Band minimum with anisotropic spin–orbit coupling, in an oblique lattice with plane group p1

A spin-½ particle in the infinite plane has H = p² + 0.3 p₁σy − 0.15 p₂σx + V, where p₁ and p₂ are the components of −i∇ along ∇x and across it (on the side of ∇y), and

V = 0.3 C₁ − 0.2 C₂ − 0.3 C₃
C₁ = sin x
C₂ = sin y
C₃ = sin(x − y)

The coordinates are the phases bᵢ·r of the cell's reciprocal basis, so ∇² = ∂x² + 0.5∂x∂y + 1.25∂y², with energies in units of ħ²b₁²/2m. Reciprocal vectors G = (h, j) have integer entries, and |G|² = h² + 0.5hj + 1.25j². Bound its least energy E₁ over all Bloch vectors. Γ is the point k = 0.

Bounds are rounded outwards (lower ones down, upper ones up), and squared distances are rounded up. Percentages come from the printed numbers.

Term by term V ≥ −(0.3×1 + 0.2×1 + 0.3×1) = −0.8, and subdividing the cell proves V ≥ v = −0.698. First bound E₀, the least energy of p² + V, whose eigenfunction is positive and so fully symmetric.

function | t = p² | mean square
f₁ = 1 | 0 | 1
f₂ = sin x | 1 | 1/2
f₃ = cos y | 1.25 | 1/2
f₄ = sin y | 1.25 | 1/2
f₅ = cos(x − y) | 1.75 | 1/2
f₆ = sin(x − y) | 1.75 | 1/2
f₇ = cos(x + y) | 2.75 | 1/2
f₈ = cos 2x | 4 | 1/2
f₉ = cos(2x − y) | 4.25 | 1/2

C₁f₁ = f₂
C₂f₁ = f₄
C₃f₁ = f₆
Vf₁ = 0.3 f₂ − 0.2 f₄ − 0.3 f₆
C₁f₂ = (1/2) f₁ − (1/2) f₈
C₂f₂ = (1/2) f₅ − (1/2) f₇
C₃f₂ = (1/2) f₃ − (1/2) f₉
Vf₂ = 0.15 f₁ − 0.15 f₃ − 0.1 f₅ + 0.1 f₇ − 0.15 f₈ + 0.15 f₉

Orthogonal to f₁ and f₂, p² + V ≥ t + v ≥ 1 − 0.698 = 0.302. So E = −0.112 is a lower bound if the Schur complement of p² + V − E on f₁ and f₂ is nonnegative. Each other function lowers that by at most the product of its couplings over t + v − E, which leaves [[a, b], [b, c]], with
a = 0.112 − 0.02/0.664 − 0.045/1.164 ≥ 0.0432
c = 0.556 − 0.01125/0.664 − 0.005/1.164 − 0.005/2.164 − 0.01125/3.414 − 0.01125/3.664 ≥ 0.526
b = 0.15
As a > 0 and ac ≥ b², E₀ ≥ −0.112. From above, f₁ + u f₂ has energy (0.3 u + 0.5 u²)/(1 + 0.5 u²), and u = −0.29 gives E₀ ≤ −0.043. More functions give −0.08561 ≤ E₀ ≤ −0.08560.

Without V the least energy is min [p² − 0.3 |p|] = −0.0225, so E₁ ≥ −0.7205. Multiplying the minimizing spinor plane wave by that eigenfunction gives E₁ ≤ E₀ − 0.0225 ≤ −0.1081. Completing squares, H = (p₁ + 0.15σy)² + (p₂ − 0.075σx)² − 0.028125 + V. A gauge field, even a matrix one, can't bring the kinetic energy below that of the spinor's modulus, so this diamagnetic inequality gives E₁ ≥ E₀ − 0.028125 ≥ −0.1138. Or give a share s of p² to the spin terms and the rest to V, and add the two parts' least energies. These rows include the best of s = 0.1, 0.2, …, 0.9:

s | spin part ≥ | lattice part ≥ | E₁ ≥
0.2 | −0.1125 | −0.1062 | −0.2187
0.4 | −0.0563 | −0.1389 | −0.1952
0.6 | −0.0375 | −0.1969 | −0.2344

The equal energies at ±k (time reversal) leave 1/2 of the zone, a polygon with corners (5/38, −10/19), (−5/38, 10/19), (23/38, −8/19), (15/38, 8/19) and (15/38, −11/19). Keep 82 spinor waves, and use H ≥ p² − 0.3 |p| − 0.698 on the rest, with |p| ≥ |G| − max |k|, in a Schur complement at energy 0.5, to get a lower matrix. Cut the domain into cells, and let μ be the lower matrix's least eigenvalue at k, which is at most the lowest band there. For any point c, μ − |k − c|² is concave in k, so its least value at the corners bounds the whole cell. With rounded entries, eight triangles give E₁ ≥ −0.1275:

corners | μ there | c | squared distance to c | least difference
(0, 0), (−5/38, 10/19), (15/76, 4/19) | −0.0906, 0.0729, −0.0614 | (0.01, 0.13) | 0.0219, 0.1884, 0.0508 | −0.1155
(5/38, −10/19), (0, 0), (5/19, −1/19) | 0.0729, −0.0906, −0.0982 | (0.15, −0.13) | 0.2004, 0.0339, 0.0247 | −0.1275
(5/38, −10/19), (23/38, −8/19), (5/19, −1/19) | 0.0729, 0.0988, −0.0982 | (0.23, −0.17) | 0.1860, 0.1726, 0.0203 | −0.1185
(5/38, −10/19), (23/38, −8/19), (15/38, −11/19) | 0.0729, 0.0988, 0.0988 | (0.35, −0.48) | 0.0555, 0.0771, 0.0121 | 0.0174
(15/76, 4/19), (−5/38, 10/19), (15/38, 8/19) | −0.0614, 0.0729, 0.0988 | (0.15, 0.25) | 0.0033, 0.1359, 0.1175 | −0.0647
(5/19, −1/19), (0, 0), (15/76, 4/19) | −0.0982, −0.0906, −0.0614 | (0.15, 0.02) | 0.0153, 0.0245, 0.0522 | −0.1151
(5/19, −1/19), (15/76, 4/19), (15/38, 8/19) | −0.0982, −0.0614, 0.0988 | (0.29, 0.04) | 0.0127, 0.0371, 0.2125 | −0.1137
(5/19, −1/19), (23/38, −8/19), (15/38, 8/19) | −0.0982, 0.0988, 0.0988 | (0.4, 0) | 0.0258, 0.2206, 0.2206 | −0.1240

Ritz's value at about (0.150, 0.001), found by the bisection below, gives E₁ ≤ −0.108613. The slack is the distance to the best upper bound, as a share of E₀ − E₁ ≈ 0.0230. Now bisect the worst cell repeatedly, each half keeping its parent's bound if that is better. Here the corner values and distances aren't rounded.

method | E₁ ≥ | slack | time
diamagnetic | −0.1138 | 23% | –
sharing, s = 0.4 | −0.1952 | 376% | –
three triangles | −0.2672 | 690% | 15 ms
eight triangles | −0.1243 | 68% | 54 ms
30 triangles | −0.10874 | 0.55% | 0.2 s
120 triangles | −0.108614 | 0.0043% | 0.9 s

So −0.108614 ≤ E₁ ≤ −0.108613. At Γ the band is at least −0.0906, so the minimum isn't there. The spin terms gain between 1.02 and 1.03 times what they do without V. At other couplings:

spin–orbit terms times | E₀ − E₁ | without V | a near-best k
0.5 | [0.0057, 0.0058] | 0.0056 | (0.08, 0.0006)
1 | [0.0230, 0.0231] | 0.0225 | (0.15, 0.0007)
1.5 | [0.0517, 0.0518] | 0.0506 | (0.23, 0.0008)